Which parts of the repulsion open the window

Example 1: FeCl⁺ (singlet), in 6-31G

FeCl⁺. Its nuclei are fixed at these points, in Å:
Fe 0 0 −0.822
Cl 0 0 1.258
We keep 14 electrons in 26 localized RHF/6-31G orbitals, and freeze 28 core electrons. They are 7 filled, 3 empty valence and 16 outer.

H is the Hamiltonian in these orbitals, defined by its integrals rounded to doubles, and E₀ is its lowest singlet energy, in this finite basis and not the continuum. Energies are in millihartree, measured from the Hartree–Fock energy, rounded to −1721.32340 hartree. Hartree–Fock means the solution that our iterations reach, which need not be the lowest. Bounds are proved, rounding errors included, and other numbers are only computed. The bounds are rounded outwards, and the windows between them come from the printed numbers. A solve can stop short of its optimum, usually by under 0.1 millihartree, so two solves of the same program can differ slightly.

A lower bound L comes from a semidefinite program that writes H − L as a sum of squares, plus terms that vanish at this electron number and spin. The P, Q and G conditions supply the squares O†O in which O is a sum of terms a_p a_q (P), of terms a†_p a†_q (Q), or of terms a†_p a_q and a constant (G). The T2′ condition supplies (C + u)†(C + u) + (C + v)(C + v)†, whose three-body parts cancel. Here C is a sum of cubic terms a†_p a_q a_r, and u and v are sums of single annihilators. The T1 condition supplies C†C + CC† with C a sum of terms a_p a_q a_r. For a singlet, T1 and T2′ each split by the spin of C, into a doublet and a quartet part. The quartet part of T2′ has no u or v, so it is plain T2. The dual program minimizes the energy over one- and two-electron density matrices that give the vanishing terms a zero mean and no allowed square a negative one. No real state need have these relaxed density matrices. A square's mean is a quadratic form in its coefficients, so each condition says that this form's matrix has no negative eigenvalue. To write it, we normal-order the terms with respect to Hartree–Fock, and count distinct products of spin-orbital operators as orthonormal.

In the tables of lower bounds, each row adds its own conditions to P, Q and G. T2′ there means its doublet part. Some rows restrict the index triples pqr of C, but not u and v. Occupied means filled in Hartree–Fock, and outer orbitals are the empty ones beyond the valence shells. Before the bound comes the lowest eigenvalue of the added matrix at the relaxed density matrices of P, Q and G, in thousandths. A negative eigenvalue is a violation, and any above −0.05 is shown as 0. Upper bounds come from selected-CI trial states of up to about a million determinants. For each state we try two or more choices of orbitals and starting point, suggested by a rough solve with the whole T2′ doublet, and keep the most promising. The number in brackets after each upper bound is the state's second-order perturbation correction, which estimates how far the bound is from the truth, unless the search has missed a lower state. Where a second-order correction has too many terms to sum, we estimate it from a random sample of them.

Write H as its Hartree–Fock energy plus F + V, where F is the Fock operator and V the repulsion, both normal-ordered with respect to Hartree–Fock. Without V the lower bound would be exact: the orbital energies have a gap of 358, and for any chemical potential μ in that gap, F − μ(N̂ − N) is a sum of squares, where N̂ counts the electrons and N is their number. To see what makes it inexact we now alter H, and let E₀ be the lowest singlet energy of each altered Hamiltonian.

First we raise the energy of every empty orbital in F by δ, which weakens the correlation. Let E₂ be the second-order (MP2) energy. From the second table on, the exponent is the power of E₂ that the window follows since the table before, wherever both windows exceed 0.02.

At δ = 2000, E₂ = −55.2 and E₀ ≤ −56.515 (0.00).
conditions | T2′ triples | lowest eigenvalue | E₀ ≥ | window
P, Q and G alone | 0 | – | −64.252 | 7.737
T1 | – | −0.4 | −61.759 | 5.244
T2′ with at least one index occupied | 10717 | −1.6 | −56.607 | 0.092
T2′ in full | 17576 | −1.6 | −56.552 | 0.037

At δ = 500, E₂ = −93.5 and E₀ ≤ −100.254 (−0.02).
conditions | T2′ triples | lowest eigenvalue | E₀ ≥ | window | exponent
P, Q and G alone | 0 | – | −117.616 | 17.362 | 1.5
T1 | – | −2.0 | −113.071 | 12.817 | 1.7
T2′ with at least one index occupied | 10717 | −7.2 | −100.942 | 0.688 | 3.8
T2′ in full | 17576 | −7.3 | −100.553 | 0.299 | 4.0

At δ = 200, E₂ = −109.7 and E₀ ≤ −123.293 (−0.07).
conditions | T2′ triples | lowest eigenvalue | E₀ ≥ | window | exponent
P, Q and G alone | 0 | – | −150.500 | 27.207 | 2.8
T1 | – | −10.8 | −143.709 | 20.416 | 2.9
T2′ with at least one index occupied | 10717 | −25.6 | −125.251 | 1.958 | 6.5
T2′ in full | 17576 | −28.1 | −124.156 | 0.863 | 6.6

At δ = 0, E₂ = −124.9 and E₀ ≤ −170.649 (−2.5).
conditions | T2′ triples | lowest eigenvalue | E₀ ≥ | window | exponent
P, Q and G alone | 0 | – | −299.157 | 128.508 | 12.0
T1 | – | −91.2 | −275.783 | 105.134 | 12.6
T2′ with at least one index occupied | 10717 | −308.8 | −221.235 | 50.586 | 25.1
T2′ in full | 17576 | −309.6 | −199.092 | 28.443 | 26.9

At δ = −100, E₂ = −134.8 and E₀ ≤ −573.074 (−2.1).
conditions | T2′ triples | lowest eigenvalue | E₀ ≥ | window | exponent
P, Q and G alone | 0 | – | −677.202 | 104.128 | −2.8
T1 | – | −66.8 | −659.944 | 86.870 | −2.5
T2′ with at least one index occupied | 10717 | −126.6 | −612.131 | 39.057 | −3.4
T2′ in full | 17576 | −152.2 | −592.110 | 19.036 | −5.3

Now we go back to the true F and V, but keep only some classes of V's terms. The class (pq|rs) holds the terms that move one electron from q to p and another from s to r, and their adjoints, where f is a filled orbital and e an empty one.
- (fe|fe): double excitations.
- (fe|ef): exchange between a hole and a particle.
- (ff|ee): attraction between a hole and a particle.
- (ff|ff): scattering of two holes.
- (ee|ee): scattering of two particles.
- (ff|fe): a hole making a particle–hole pair.
- (ee|fe): a particle making a particle–hole pair.
We start from all of them. Each round tries removing each class but the double excitations, and keeps the removal that leaves the narrowest T2′ window. We never keep the attraction without both kinds of scattering, which balance it. Before each result we give the first-order change in energy, from the previous trial state. The count of electrons is for the new trial state.

Round 1.
removed | first-order change | electrons in empty orbitals | E₀ ≤ | with P, Q and G, ≥ | window | lowest T2′ eigenvalue | with T2′, ≥ | window
(fe|ef) | −178.8 | 4.086 | −427.28 (−2.5) | −612.33 | 185.05 | −264.0 | −461.75 | 34.47
(ff|ee) | 8072.7 | 0.031 | −74.01 (−0.01) | −75.99 | 1.98 | −0.5 | −74.33 | 0.32
(ff|ff) and (ff|ee) | 5342.6 | 0.042 | −85.05 (−0.01) | −90.29 | 5.24 | −1.4 | −85.36 | 0.31
(ee|ee) and (ff|ee) | 5256.3 | 0.041 | −83.09 (−0.01) | −87.72 | 4.63 | −1.0 | −83.42 | 0.33
(ff|fe) | 88.9 | 5.055 | −1377.60 (−0.43) | −1514.12 | 136.52 | −100.0 | −1413.86 | 36.26
(ee|fe) | 64.9 | 5.301 | −1434.74 (−0.19) | −1550.82 | 116.08 | −110.1 | −1443.73 | 8.99
We remove (ff|ff) and (ff|ee).

Round 2.
removed | first-order change | electrons in empty orbitals | E₀ ≤ | with P, Q and G, ≥ | window | lowest T2′ eigenvalue | with T2′, ≥ | window
(fe|ef) | −18.4 | 0.073 | −109.86 (−0.03) | −116.94 | 7.08 | −1.7 | −110.61 | 0.75
(ee|ee) | −10.8 | 0.063 | −98.49 (−0.04) | −123.77 | 25.28 | −14.7 | −99.16 | 0.67
(ff|fe) | 3.6 | 0.041 | −85.55 (−0.01) | −90.97 | 5.42 | −1.5 | −85.82 | 0.27
(ee|fe) | 0.9 | 0.043 | −87.06 (−0.01) | −93.04 | 5.98 | −1.5 | −87.36 | 0.30
We remove (ff|fe).

Example 2: chloramine with its N–Cl bond stretched to 1.95 Å, in 6-31G

The definitions and methods carry over from above, with every symbol now referring to this example.

Chloramine (ClH₂N, SMILES NCl), with its N–Cl bond stretched from 1.75 to 1.95 Å. Its nuclei are fixed at these points, in Å:
N 1.246 0.137 0
Cl −0.698 −0.014 0
H3 1.575 −0.362 0.823
H4 1.575 −0.362 −0.823
We keep 14 electrons in 20 localized RHF/6-31G orbitals, and freeze 12 core electrons. They are 7 filled, 3 empty valence and 10 outer.

Energies are in millihartree, measured from the Hartree–Fock energy, rounded to −514.98743 hartree.

Write H as its Hartree–Fock energy plus F + V, where F is the Fock operator and V the repulsion, both normal-ordered with respect to Hartree–Fock. Without V the lower bound would be exact: the orbital energies have a gap of 497, and for any chemical potential μ in that gap, F − μ(N̂ − N) is a sum of squares, where N̂ counts the electrons and N is their number.

First we raise the energy of every empty orbital in F by δ, which weakens the correlation.

At δ = 2000, E₂ = −62.9 and E₀ ≤ −65.012 (0.00).
conditions | T2′ triples | lowest eigenvalue | E₀ ≥ | window
P, Q and G alone | 0 | – | −77.363 | 12.351
T1 | – | −1.1 | −71.990 | 6.978
T2 quartet | – | −1.1 | −70.125 | 5.113
T2′ with at least one index occupied | 5803 | −3.0 | −65.109 | 0.097
T2′ in full | 8000 | −3.0 | −65.051 | 0.039

At δ = 500, E₂ = −115.2 and E₀ ≤ −123.715 (−0.03).
conditions | T2′ triples | lowest eigenvalue | E₀ ≥ | window | exponent
P, Q and G alone | 0 | – | −149.134 | 25.419 | 1.2
T1 | – | −4.1 | −138.585 | 14.870 | 1.3
T2 quartet | – | −3.9 | −136.228 | 12.513 | 1.5
T2′ with at least one index occupied | 5803 | −10.4 | −124.359 | 0.644 | 3.1
T2′ in full | 8000 | −10.5 | −124.024 | 0.309 | 3.4

At δ = 300, E₂ = −130.1 and E₀ ≤ −141.842 (−0.05).
conditions | T2′ triples | lowest eigenvalue | E₀ ≥ | window | exponent
P, Q and G alone | 0 | – | −171.848 | 30.006 | 1.4
T1 | – | −5.4 | −159.883 | 18.041 | 1.6
T2 quartet | – | −4.9 | −157.500 | 15.658 | 1.8
T2′ with at least one index occupied | 5803 | −13.4 | −142.855 | 1.013 | 3.7
T2′ in full | 8000 | −13.5 | −142.334 | 0.492 | 3.8

At δ = 0, E₂ = −162.7 and E₀ ≤ −185.836 (−0.20).
conditions | T2′ triples | lowest eigenvalue | E₀ ≥ | window | exponent
P, Q and G alone | 0 | – | −229.234 | 43.398 | 1.7
T1 | – | −8.8 | −214.344 | 28.508 | 2.0
T2 quartet | – | −8.3 | −211.929 | 26.093 | 2.3
T2′ with at least one index occupied | 5803 | −22.1 | −188.637 | 2.801 | 4.5
T2′ in full | 8000 | −22.7 | −187.134 | 1.298 | 4.3

At δ = −100, E₂ = −178.3 and E₀ ≤ −211.786 (−0.34).
conditions | T2′ triples | lowest eigenvalue | E₀ ≥ | window | exponent
P, Q and G alone | 0 | – | −269.541 | 57.755 | 3.1
T1 | – | −12.5 | −250.547 | 38.761 | 3.4
T2 quartet | – | −12.0 | −248.686 | 36.900 | 3.8
T2′ with at least one index occupied | 5803 | −35.4 | −217.858 | 6.072 | 8.5
T2′ in full | 8000 | −37.7 | −214.248 | 2.462 | 7.0

Now we go back to the true F and V, but keep only some classes of V's terms.
We start from the double excitations alone. Each round tries adding each other class, and keeps the addition that leaves the narrowest T2′ window.

Round 1.
added | first-order change | electrons in empty orbitals | E₀ ≤ | with P, Q and G, ≥ | window | lowest T2′ eigenvalue | with T2′, ≥ | window
nothing, so (fe|fe) alone | – | 0.136 | −161.91 (−0.03) | −191.69 | 29.78 | −12.8 | −161.99 | 0.08
(fe|ef) | 67.2 | 0.072 | −117.58 (−0.02) | −138.77 | 21.19 | −8.1 | −117.71 | 0.13
(ff|ee), (ff|ff) and (ee|ee) | −76.3 | 0.606 | −323.55 (−0.21) | −410.17 | 86.62 | −81.8 | −326.91 | 3.36
(ff|ff) | 39.8 | 0.087 | −131.55 (−0.01) | −140.37 | 8.82 | −2.4 | −132.38 | 0.83
(ee|ee) | 40.3 | 0.087 | −131.25 (−0.01) | −141.26 | 10.01 | −2.8 | −132.08 | 0.83
(ff|fe) | 0.0 | 0.169 | −175.29 (−0.11) | −225.97 | 50.68 | −25.7 | −176.61 | 1.32
(ee|fe) | 0.0 | 0.186 | −181.15 (−0.10) | −233.34 | 52.19 | −30.1 | −182.88 | 1.73
We add (fe|ef).

Round 2.
added | first-order change | electrons in empty orbitals | E₀ ≤ | with P, Q and G, ≥ | window | lowest T2′ eigenvalue | with T2′, ≥ | window
(ff|ee), (ff|ff) and (ee|ee) | −38.6 | 0.185 | −179.24 (−0.07) | −219.76 | 40.52 | −23.2 | −180.32 | 1.08
(ff|ff) | 21.8 | 0.050 | −99.99 (−0.01) | −106.55 | 6.56 | −1.7 | −100.31 | 0.32
(ee|ee) | 21.4 | 0.051 | −100.16 (−0.01) | −107.75 | 7.59 | −2.1 | −100.49 | 0.33
(ff|fe) | 0.0 | 0.080 | −122.36 (−0.05) | −152.01 | 29.65 | −11.8 | −122.84 | 0.48
(ee|fe) | 0.0 | 0.083 | −123.70 (−0.04) | −153.48 | 29.78 | −12.5 | −124.17 | 0.47
We add (ff|ff).

Round 3.
added | first-order change | electrons in empty orbitals | E₀ ≤ | with P, Q and G, ≥ | window | lowest T2′ eigenvalue | with T2′, ≥ | window
(ff|ee) and (ee|ee) | −42.1 | 0.185 | −179.24 (−0.07) | −219.76 | 40.52 | −23.2 | −180.32 | 1.08
(ee|ee) | 14.5 | 0.038 | −87.60 (0.00) | −90.55 | 2.95 | −0.9 | −87.94 | 0.34
(ff|fe) | 0.0 | 0.054 | −103.09 (−0.02) | −111.20 | 8.11 | −2.1 | −103.52 | 0.43
(ee|fe) | 0.0 | 0.056 | −103.99 (−0.01) | −112.30 | 8.31 | −2.2 | −104.48 | 0.49
We add (ee|ee).

Example 3: carbonyl sulfide with its C–S bond stretched to 1.75 Å, in 6-31G

The definitions and methods carry over from above, with every symbol now referring to this example.

Carbonyl sulfide (COS, SMILES O=C=S), with its C–S bond stretched from 1.54 to 1.75 Å. Its nuclei are fixed at these points, in Å:
O 0 0 1.78
C 0 0 0.626
S 0 0 −1.124
We keep 16 electrons in 24 localized RHF/6-31G orbitals, and freeze 14 core electrons. They are 8 filled, 4 empty valence and 12 outer.

Energies are in millihartree, measured from the Hartree–Fock energy, rounded to −510.14901 hartree.

Write H as its Hartree–Fock energy plus F + V, where F is the Fock operator and V the repulsion, both normal-ordered with respect to Hartree–Fock. Without V the lower bound would be exact: the orbital energies have a gap of 494, and for any chemical potential μ in that gap, F − μ(N̂ − N) is a sum of squares, where N̂ counts the electrons and N is their number.

First we replace V by λV, to see how fast each window opens. Second order (MP2) gives E₀ ≈ −283.6 λ². From the second table on, the exponent is the power of λ that the window follows since the table before, wherever both windows exceed 0.02.

At λ = 0.25, second order gives −17.7, and E₀ ≤ −17.543 (0.00).
conditions | T2′ triples | lowest eigenvalue | E₀ ≥ | window
P, Q and G alone | 0 | – | −21.211 | 3.668
T1 | – | −0.7 | −19.782 | 2.239
T2 quartet | – | −0.5 | −19.241 | 1.698
T2′ with p occupied | 4608 | −1.4 | −18.214 | 0.671
T2′ in full | 13824 | −1.7 | −17.555 | 0.012

At λ = 0.5, second order gives −70.9, and E₀ ≤ −70.417 (−0.04).
conditions | T2′ triples | lowest eigenvalue | E₀ ≥ | window | exponent
P, Q and G alone | 0 | – | −86.328 | 15.911 | 2.1
T1 | – | −2.9 | −80.368 | 9.951 | 2.2
T2 quartet | – | −2.4 | −78.682 | 8.265 | 2.3
T2′ with p occupied | 4608 | −6.3 | −74.740 | 4.323 | 2.7
T2′ in full | 13824 | −7.7 | −70.599 | 0.182 | –

At λ = 0.75, second order gives −159.5, and E₀ ≤ −160.992 (−0.34).
conditions | T2′ triples | lowest eigenvalue | E₀ ≥ | window | exponent
P, Q and G alone | 0 | – | −201.118 | 40.126 | 2.3
T1 | – | −7.2 | −187.424 | 26.432 | 2.4
T2 quartet | – | −6.9 | −184.483 | 23.491 | 2.6
T2′ with p occupied | 4608 | −16.6 | −176.048 | 15.056 | 3.1
T2′ in full | 13824 | −19.9 | −162.169 | 1.177 | 4.6

At λ = 1, second order gives −283.6, and E₀ ≤ −294.714 (−1.7).
conditions | T2′ triples | lowest eigenvalue | E₀ ≥ | window | exponent
P, Q and G alone | 0 | – | −377.372 | 82.658 | 2.5
T1 | – | −14.8 | −353.072 | 58.358 | 2.8
T2 quartet | – | −15.5 | −349.536 | 54.822 | 2.9
T2′ with p occupied | 4608 | −35.4 | −335.530 | 40.816 | 3.5
T2′ in full | 13824 | −42.3 | −299.860 | 5.146 | 5.1

At λ = 1.3, second order gives −479.3, and E₀ ≤ −527.374 (−7.8).
conditions | T2′ triples | lowest eigenvalue | E₀ ≥ | window | exponent
P, Q and G alone | 0 | – | −703.719 | 176.345 | 2.9
T1 | – | −32.2 | −662.850 | 135.476 | 3.2
T2 quartet | – | −30.3 | −663.819 | 136.445 | 3.5
T2′ with p occupied | 4608 | −75.2 | −644.332 | 116.958 | 4.0
T2′ in full | 13824 | −90.7 | −552.975 | 25.601 | 6.1

Now we go back to the true F and V, but keep only some classes of V's terms.
We start from the double excitations alone. Each round tries adding each other class, and keeps the addition that leaves the narrowest T2′ window.

Round 1.
added | first-order change | electrons in empty orbitals | E₀ ≤ | with P, Q and G, ≥ | window | lowest T2′ eigenvalue | with T2′, ≥ | window
nothing, so (fe|fe) alone | – | 0.247 | −280.86 (−0.56) | −348.15 | 67.29 | −27.6 | −281.65 | 0.79
(fe|ef) | 152.4 | 0.111 | −186.95 (−0.16) | −226.55 | 39.60 | −13.6 | −187.39 | 0.44
(ff|ee), (ff|ff) and (ee|ee) | −133.8 | 0.930 | −552.95 (−4.5) | −804.42 | 251.47 | −170.3 | −573.00 | 20.05
(ff|ff) | 78.8 | 0.148 | −223.69 (−0.15) | −244.26 | 20.57 | −4.6 | −226.34 | 2.65
(ee|ee) | 76.2 | 0.151 | −225.04 (−0.17) | −245.48 | 20.44 | −4.4 | −227.86 | 2.82
(ff|fe) | 0.0 | 0.338 | −313.91 (−1.7) | −435.81 | 121.90 | −51.4 | −320.10 | 6.19
(ee|fe) | 0.0 | 0.322 | −312.30 (−2.0) | −459.63 | 147.33 | −71.0 | −318.88 | 6.58
We add (fe|ef).

Round 2.
added | first-order change | electrons in empty orbitals | E₀ ≤ | with P, Q and G, ≥ | window | lowest T2′ eigenvalue | with T2′, ≥ | window
(ff|ee), (ff|ff) and (ee|ee) | −57.2 | 0.248 | −274.01 (−0.68) | −353.63 | 79.62 | −42.7 | −277.99 | 3.98
(ff|ff) | 34.3 | 0.077 | −159.48 (−0.06) | −172.65 | 13.17 | −2.9 | −160.30 | 0.82
(ee|ee) | 32.7 | 0.079 | −160.38 (−0.06) | −173.49 | 13.11 | −3.2 | −161.24 | 0.86
(ff|fe) | 0.0 | 0.128 | −196.27 (−0.38) | −252.10 | 55.83 | −19.2 | −197.81 | 1.54
(ee|fe) | 0.0 | 0.128 | −196.70 (−0.43) | −258.63 | 61.93 | −21.1 | −198.22 | 1.52
We add (ff|ff).

Round 3.
added | first-order change | electrons in empty orbitals | E₀ ≤ | with P, Q and G, ≥ | window | lowest T2′ eigenvalue | with T2′, ≥ | window
(ff|ee) and (ee|ee) | −64.1 | 0.248 | −274.01 (−0.68) | −353.63 | 79.62 | −42.7 | −277.99 | 3.98
(ee|ee) | 21.9 | 0.059 | −140.68 (−0.03) | −146.23 | 5.55 | −1.2 | −141.54 | 0.86
(ff|fe) | 0.0 | 0.085 | −165.23 (−0.14) | −181.17 | 15.94 | −3.2 | −166.45 | 1.22
(ee|fe) | 0.0 | 0.086 | −165.83 (−0.16) | −183.85 | 18.02 | −4.1 | −167.24 | 1.41
We add (ee|ee).

Round 4.
added | first-order change | electrons in empty orbitals | E₀ ≤ | with P, Q and G, ≥ | window | lowest T2′ eigenvalue | with T2′, ≥ | window
(ff|ee) | −65.7 | 0.248 | −274.01 (−0.68) | −353.63 | 79.62 | −42.7 | −277.99 | 3.98
(ff|fe) | 0.0 | 0.064 | −144.82 (−0.07) | −152.06 | 7.24 | −1.3 | −146.04 | 1.22
(ee|fe) | 0.0 | 0.064 | −145.12 (−0.08) | −152.49 | 7.37 | −1.3 | −146.40 | 1.28
We add (ff|fe).